Choosing moments to bound the energy of a nine-site piece of the triangular lattice in the attractive Hubbard model

The sites, with one orbital each, lie on a triangular grid:

 1   2   3   4   5
   6   7       8
     9

The 13 nearest-neighbour bonds are 1–2–3–4–5, 6–7, 1–6, 2–6, 2–7, 3–7, 4–8, 5–8, 6–9 and 7–9. The Hamiltonian is H = −t Σ hᵢⱼ + U Σ nᵢ↑nᵢ↓, where hᵢⱼ = Σσ (c†ᵢσ cⱼσ + h.c.) hops along a bond. Here t = 1 and U = −4, so energies are in units of t.

E₀ is the lowest energy of this finite lattice model with nine electrons. Which of 10 families of constraints raise a lower bound on it most?

Bounds are rounded outwards (lower ones down, upper ones up), and in the table of candidates, shares between 1.5% and 2% are rounded down. Unless stated otherwise, gaps and percentages come from the printed numbers.

The one-electron levels are −3.279, −2.129, −0.688, −0.618, 0.769, 1, 1.423, 1.618 and 1.904, so nine free electrons leave an open shell, with one in the orbital at 0.769, at a total of −12.66. With the interaction, the best determinant found gives E₀ ≤ −22.5986, and a Lanczos vector of spin 1/2 over 15,876 determinants gives E₀ ≤ −23.7646. Their difference, 1.1660, serves as the correlation energy.

A ground state chosen with total Sᶻ = ½ makes the matrix ⟨A†B⟩ positive semidefinite for A, B in any list of operators, and has ⟨A†(Σnᵢ − 9)⟩ = ⟨A†(Sᶻ − ½)⟩ = 0, so the least ⟨H⟩ under these conditions is a lower bound. The first list has 1, cᵢσ, nᵢ, nᵢ↑nᵢ↓, cᵢ↑cᵢ↓, the spins Sᵢ and their adjoints. Averaging over the four permutations of the sites that preserve H leaves 256 unknown moments, and the bound is −28.6591, which up to rounding is the free value plus U for four pairs. No state has the optimal moments found. They make site 6 empty, single and double with probabilities p₀ = 0.581, p₁ = 0.014 and p₂ = 0.405, for which Cauchy–Schwarz limits √(⟨h₁₆⟩² + ⟨h₂₆⟩² + ⟨h₆₇⟩² + ⟨h₆₉⟩²) to √(8p₁)(√p₀ + √p₂) = 0.47, yet they have √(1.186² + 0.604² + 0.604² + 1.186²) = 1.88.

At site 3 the equations of motion are
  [c₃↑, H] = −c₂↑ − c₄↑ − c₇↑ − 4n₃↓c₃↑,
  [n₃↓c₃↑, H] = −4n₃↓c₃↑ − (n₃↓c₂↑ − S⁻₃c₂↓ + c†₂↓c₃↑c₃↓) − (n₃↓c₄↑ − S⁻₃c₄↓ + c†₄↓c₃↑c₃↓) − (n₃↓c₇↑ − S⁻₃c₇↓ + c†₇↓c₃↑c₃↓).
They suggest some of these 10 candidates, each taken together with adjoints, spin-rotated images and i ↔ j:
- Hubbard operators: nᵢ↓cᵢ↑ on the 9 sites
- bond hops: c†ᵢσ cⱼσ′ on the 13 bonds
- bond pairs: cᵢσ cⱼσ′ on the 13 bonds
- spin-dressed electrons: Sᶻᵢcⱼ↑ + S⁻ᵢcⱼ↓ on the 13 bonds
- pair-dressed holes: c†ⱼ↓cᵢ↑cᵢ↓ on the 13 bonds
- exchange operators: Sᵢ·Sⱼ on the 13 bonds
- spin twists: Sᵢ×Sⱼ on the 13 bonds
- distant pair dressings: c†ₖ↓cᵢ↑cᵢ↓ on the 10 pairs i, k two bonds apart
- two-site density matrices: ρ ⪰ 0 on the 13 bonds
- three-site density matrices: ρ ⪰ 0 on the 18 connected triples

Each round tries every candidate left. The table gives the share of the remaining gap that it closes, and the best is kept. A row ends when its family is kept, and too large means over 3500 moments. We stop after six rounds. Figures for sets whose bounds aren't printed use unrounded values.

candidate | round 1 | round 2 | round 3 | round 4 | round 5 | round 6
Hubbard operators | 79%
bond hops | 77% | 19% | 15% | 11% | 7%
bond pairs | 0% | 0% | 3% | 4% | 2% | 2%
spin-dressed electrons | 51% | 20% | 21% | 32%
pair-dressed holes | 0% | 25% | 30%
exchange operators | 0% | 0% | <0.1% | 0.1% | 0% | 1%
spin twists | 0% | 0% | 0.4% | 0.2% | <0.1% | 1.7%
distant pair dressings | 0% | 10% | 12% | 12% | too large | too large
two-site density matrices | 39% | 12% | 0% | 0% | 0% | 0%
three-site density matrices | 79% | 54%

round | added | moments | largest block | seconds for the kept set | E₀ ≥ | gap/correlation energy
1 | Hubbard operators | 364 | 17 | 0.1 | −24.7837 | 87%
2 | three-site density matrices | 1903 | 17 | 5.7 | −24.2371 | 41%
3 | pair-dressed holes | 2195 | 26 | 6.8 | −24.0949 | 28%
4 | spin-dressed electrons | 2772 | 40 | 15 | −23.9893 | 19%
5 | bond hops | 3148 | 45 | 21 | −23.9744 | 18%
6 | bond pairs | 3270 | 45 | 20 | −23.9701 | 18%

The pair-dressed holes work together with the Hubbard operators: they raise the bound by under 0.001 in round 1, but by 0.251 in round 2. Once the Hubbard operators are in, the gain from three-site density matrices falls from 3.855 to 0.5466. Leaving one family out of the final set multiplies its gap by 2.0 (Hubbard operators), 1.73 (three-site density matrices), 1.56 (pair-dressed holes), 1.39 (spin-dressed electrons), 1.07 (bond hops) and 1.02 (bond pairs).

Here are some uncertified moments of the optima found, beside the symmetry-averaged trial state's. Spin correlations are left out where the energy needn't fix them yet.

moment | round 1 | round 2 | round 6 | trial state
⟨n₁⟩ | 1.243 | 1.336 | 1.379 | 1.494
⟨n₂⟩ | 0.855 | 0.831 | 0.808 | 0.787
⟨n₃⟩ | 1.176 | 1.203 | 1.206 | 1.278
⟨n₄⟩ | 0.942 | 0.991 | 0.994 | 0.944
⟨n₅⟩ | 0.945 | 0.860 | 0.864 | 0.809
⟨n₆⟩ | 0.796 | 0.752 | 0.696 | 0.599
⟨n₁↑n₁↓⟩ | 0.527 | 0.559 | 0.577 | 0.630
⟨n₂↑n₂↓⟩ | 0.293 | 0.268 | 0.251 | 0.224
⟨n₃↑n₃↓⟩ | 0.458 | 0.452 | 0.452 | 0.482
⟨n₄↑n₄↓⟩ | 0.346 | 0.347 | 0.341 | 0.304
⟨n₅↑n₅↓⟩ | 0.375 | 0.318 | 0.318 | 0.284
⟨n₆↑n₆↓⟩ | 0.260 | 0.233 | 0.206 | 0.153
⟨h₁₂⟩ | 0.909 | 0.821 | 0.806 | 0.784
⟨h₁₆⟩ | 0.913 | 0.877 | 0.867 | 0.878
⟨h₂₃⟩ | 0.809 | 0.814 | 0.783 | 0.754
⟨h₂₆⟩ | 0.641 | 0.696 | 0.680 | 0.676
⟨h₂₇⟩ | 0.683 | 0.780 | 0.794 | 0.836
⟨h₃₄⟩ | 0.924 | 1.048 | 1.035 | 1.026
⟨h₄₅⟩ | 0.868 | 0.791 | 0.786 | 0.808
⟨S₁·S₂⟩ | – | −0.043 | −0.039 | −0.038
⟨S₁·S₆⟩ | – | −0.049 | −0.047 | −0.050
⟨S₂·S₃⟩ | – | −0.041 | −0.035 | −0.034
⟨S₂·S₆⟩ | – | −0.028 | −0.031 | −0.033
⟨S₂·S₇⟩ | – | −0.032 | −0.039 | −0.043
⟨S₃·S₄⟩ | – | −0.058 | −0.056 | −0.056

With the multipliers checked in interval arithmetic, the families kept give −23.9701 ≤ E₀ ≤ −23.7646. For other values of U, here is the bracket with the first list and Hubbard operators, and the share of it that one more family closes. Families that would need 1800 moments or more in the original model are left out.

U | −8 | −2 | 1 | 2 | 4 | 8 | 16
E₀ ≤ | −37.684 | −17.733 | −10.536 | −8.707 | −5.932 | −3.213 | −1.649
E₀ ≥ | −39.276 | −18.169 | −10.690 | −9.259 | −7.245 | −4.892 | −2.835
bond hops | 10% | 27% | 31% | 32% | 27% | 25% | 23%
bond pairs | 0% | 0% | 0.2% | 7% | 9% | 7% | 6%
spin-dressed electrons | 16% | 31% | 67% | 69% | 66% | 69% | 77%
pair-dressed holes | 26% | 29% | 23% | 18% | 11% | 6% | 4%
exchange operators | 0% | 0% | 0% | 0% | 0% | 0% | 0%
spin twists | 0% | 0% | 0% | 0% | 0% | 0% | 0%
distant pair dressings | 13% | 12% | 9% | 4% | 2% | 1% | 0.1%
two-site density matrices | 17% | 10% | 6% | 11% | 10% | 9% | 9%